Completing the square for a hindered plane rotor

(a) A plane rotor has H = −d²/dθ² + V with V = −(1/4) cos θ + cos 2θ, on 2π-periodic functions and in units of its rotational constant. E₀ is its lowest energy. Bound E₀ from below by factorizing H, and from above by a trial state.
(b) As in (a), with V = −(1/4) cos θ + 2 cos 2θ.

Bounds are rounded outwards (lower ones down, upper ones up). Gaps, and the percentages by which bounds miss, come from the rounded numbers as printed.

(a) The ground state has no node, so work among states even in θ. With c = cos θ ∈ [−1, 1], V = 2c² − c/4 − 1.

For real W(θ), integrating ‖ψ′ + Wψ‖² by parts gives H = A†A + U, with A = d/dθ + W and U = V + W′ − W². As A†A ≥ 0, E₀ ≥ inf U, and a number lies under U if the difference can be written with no negative term.

With W = ac sin θ, U = a²c⁴ + (−a² + 2a + 2)c² − c/4 − a − 1, and inf U is largest near a = −0.784. For W = −(3c/4) sin θ,
  W′ = 3/4 − 3c²/2 and W² = 9c²/16 − 9c⁴/16
  U = 9c⁴/16 − c²/16 − c/4 − 1/4
  U + 11/30 = 9c⁴/16 − c²/16 − c/4 + 7/60 = (9/16)(c² − 1/3)² + (5/16)(c − 2/5)² + 1/240 ≥ 0
so E₀ ≥ −11/30 > −0.3667.

With W = (bc + a) sin θ, U = b²c⁴ + 2abc³ + (a² − b² + 2b + 2)c² + (−2ab + a − 1/4)c − a² − b − 1, and inf U is largest near a = 0.114 and b = −0.858. For W = (9/80 − 9c/10) sin θ,
  W′ = −9c²/5 + 9c/80 + 9/10 and W² = −81c⁴/100 + 81c³/400 + 5103c²/6400 − 81c/400 + 81/6400
  U = 81c⁴/100 − 81c³/400 − 3823c²/6400 + 13c/200 − 721/6400
  U + 6/25 = (81/100)(c² − c/8 − 3/8)² + (1 − c)(c/400 + 43/3200) ≥ 0
so E₀ ≥ −6/25 = −0.24.

Upper bound. The mean energy of any trial state is at least E₀. Take ψ = 1 + c/4, so that ψ′ = −(1/4) sin θ. Averaging over the normalized measure, ⟨cⁿ⁺²⟩/⟨cⁿ⟩ = (n + 1)/(n + 2) and odd moments vanish, so ⟨c²⟩ = 1/2 and ⟨c⁴⟩ = 3/8. Then
  norm = ⟨c²/16 + c/2 + 1⟩ = 1/32 + 1 = 33/32
  kinetic = ⟨−c²/16 + 1/16⟩ = −1/32 + 1/16 = 1/32
  potential = ⟨c⁴/8 + 63c³/64 + 29c²/16 − 3c/4 − 1⟩ = 3/64 + 29/32 − 1 = −3/64
and E₀ ≤ (1/32 − 3/64)/(33/32) = −1/66 < −0.0151.

A more flexible state does better. Take ψ = 1 + c/10 − 2c²/5, so that ψ′ = (4c/5 − 1/10) sin θ. With ⟨c⁶⟩ = 5/16 as well,
  norm = ⟨4c⁴/25 − 2c³/25 − 79c²/100 + c/5 + 1⟩ = 3/50 − 79/200 + 1 = 133/200
  kinetic = ⟨−16c⁴/25 + 4c³/25 + 63c²/100 − 4c/25 + 1/100⟩ = −6/25 + 63/200 + 1/100 = 17/200
  potential = ⟨8c⁶/25 − c⁵/5 − 43c⁴/25 + 271c³/400 + 137c²/50 − 9c/20 − 1⟩ = 1/10 − 129/200 + 137/100 − 1 = −7/40
and E₀ ≤ (17/200 − 7/40)/(133/200) = −18/133 < −0.1353.

So −0.2400 ≤ E₀ ≤ −0.1353, a gap of 12% of the zero-point energy (0.871). Numerically (uncertified) E₀ ≈ −0.13662. On the same scale the lower bounds −0.3667 and −0.2400 miss it by 26% and 12%, and the upper bounds −0.0151 and −0.1353 by 14% and 0.15%. In the numerical state, and for the last W, ⟨A†A⟩ makes up 2% of E₀ + 6/25 and ⟨U + 6/25⟩ the other 98%.

(b) With c = cos θ ∈ [−1, 1], V = 4c² − c/4 − 2.

With W = ac sin θ, U = a²c⁴ + (−a² + 2a + 4)c² − c/4 − a − 2, and inf U is largest near a = −1.38. For W = −(3c/2) sin θ,
  W′ = 3/2 − 3c² and W² = 9c²/4 − 9c⁴/4
  U = 9c⁴/4 − 5c²/4 − c/4 − 1/2
  U + 13/16 = 9c⁴/4 − 5c²/4 − c/4 + 5/16 = (9/4)(c² − 1/3)² + (1/4)(c − 1/2)² ≥ 0
so E₀ ≥ −13/16 > −0.813.

With W = (bc + a) sin θ, U = b²c⁴ + 2abc³ + (a² − b² + 2b + 4)c² + (−2ab + a − 1/4)c − a² − b − 2, and inf U is largest near a = 0.0779 and b = −1.45. For W = (1/12 − 3c/2) sin θ,
  W′ = −3c² + c/12 + 3/2 and W² = −9c⁴/4 + c³/4 + 323c²/144 − c/4 + 1/144
  U = 9c⁴/4 − c³/4 − 179c²/144 + c/12 − 73/144
  U + 25/36 = 9c⁴/4 − c³/4 − 179c²/144 + c/12 + 3/16 = (9/4)(c + 1/2)²(c − 5/9)² + (1/72)(c + 1) ≥ 0
so E₀ ≥ −25/36 > −0.695.

Upper bound. Take ψ = 1 + c/2, so that ψ′ = −(1/2) sin θ. Averaging over the normalized measure, ⟨cⁿ⁺²⟩/⟨cⁿ⟩ = (n + 1)/(n + 2) and odd moments vanish, so ⟨c²⟩ = 1/2 and ⟨c⁴⟩ = 3/8. Then
  norm = ⟨c²/4 + c + 1⟩ = 1/8 + 1 = 9/8
  kinetic = ⟨−c²/4 + 1/4⟩ = −1/8 + 1/4 = 1/8
  potential = ⟨c⁴ + 63c³/16 + 13c²/4 − 9c/4 − 2⟩ = 3/8 + 13/8 − 2 = 0
and E₀ ≤ (1/8)/(9/8) = 1/9 < 0.112.

A more flexible state does better. Take ψ = 1 + c/16 − 5c²/8, so that ψ′ = (5c/4 − 1/16) sin θ. With ⟨c⁶⟩ = 5/16 as well,
  norm = ⟨25c⁴/64 − 5c³/64 − 319c²/256 + c/8 + 1⟩ = 75/512 − 319/512 + 1 = 67/128
  kinetic = ⟨−25c⁴/16 + 5c³/32 + 399c²/256 − 5c/32 + 1/256⟩ = −75/128 + 399/512 + 1/256 = 101/512
  potential = ⟨25c⁶/16 − 105c⁵/256 − 1471c⁴/256 + 991c³/1024 + 827c²/128 − c/2 − 2⟩ = 125/256 − 4413/2048 + 827/256 − 2 = −893/2048
and E₀ ≤ (101/512 − 893/2048)/(67/128) = −489/1072 < −0.456.

So −0.695 ≤ E₀ ≤ −0.456, a gap of 16% of the zero-point energy (1.54). Numerically (uncertified) E₀ ≈ −0.4629. On the same scale the lower bounds −0.813 and −0.695 miss it by 23% and 15%, and the upper bounds 0.112 and −0.456 by 37% and 0.45%. In the numerical state, and for the last W, ⟨A†A⟩ makes up 6% of E₀ + 25/36 and ⟨U + 25/36⟩ the other 94%.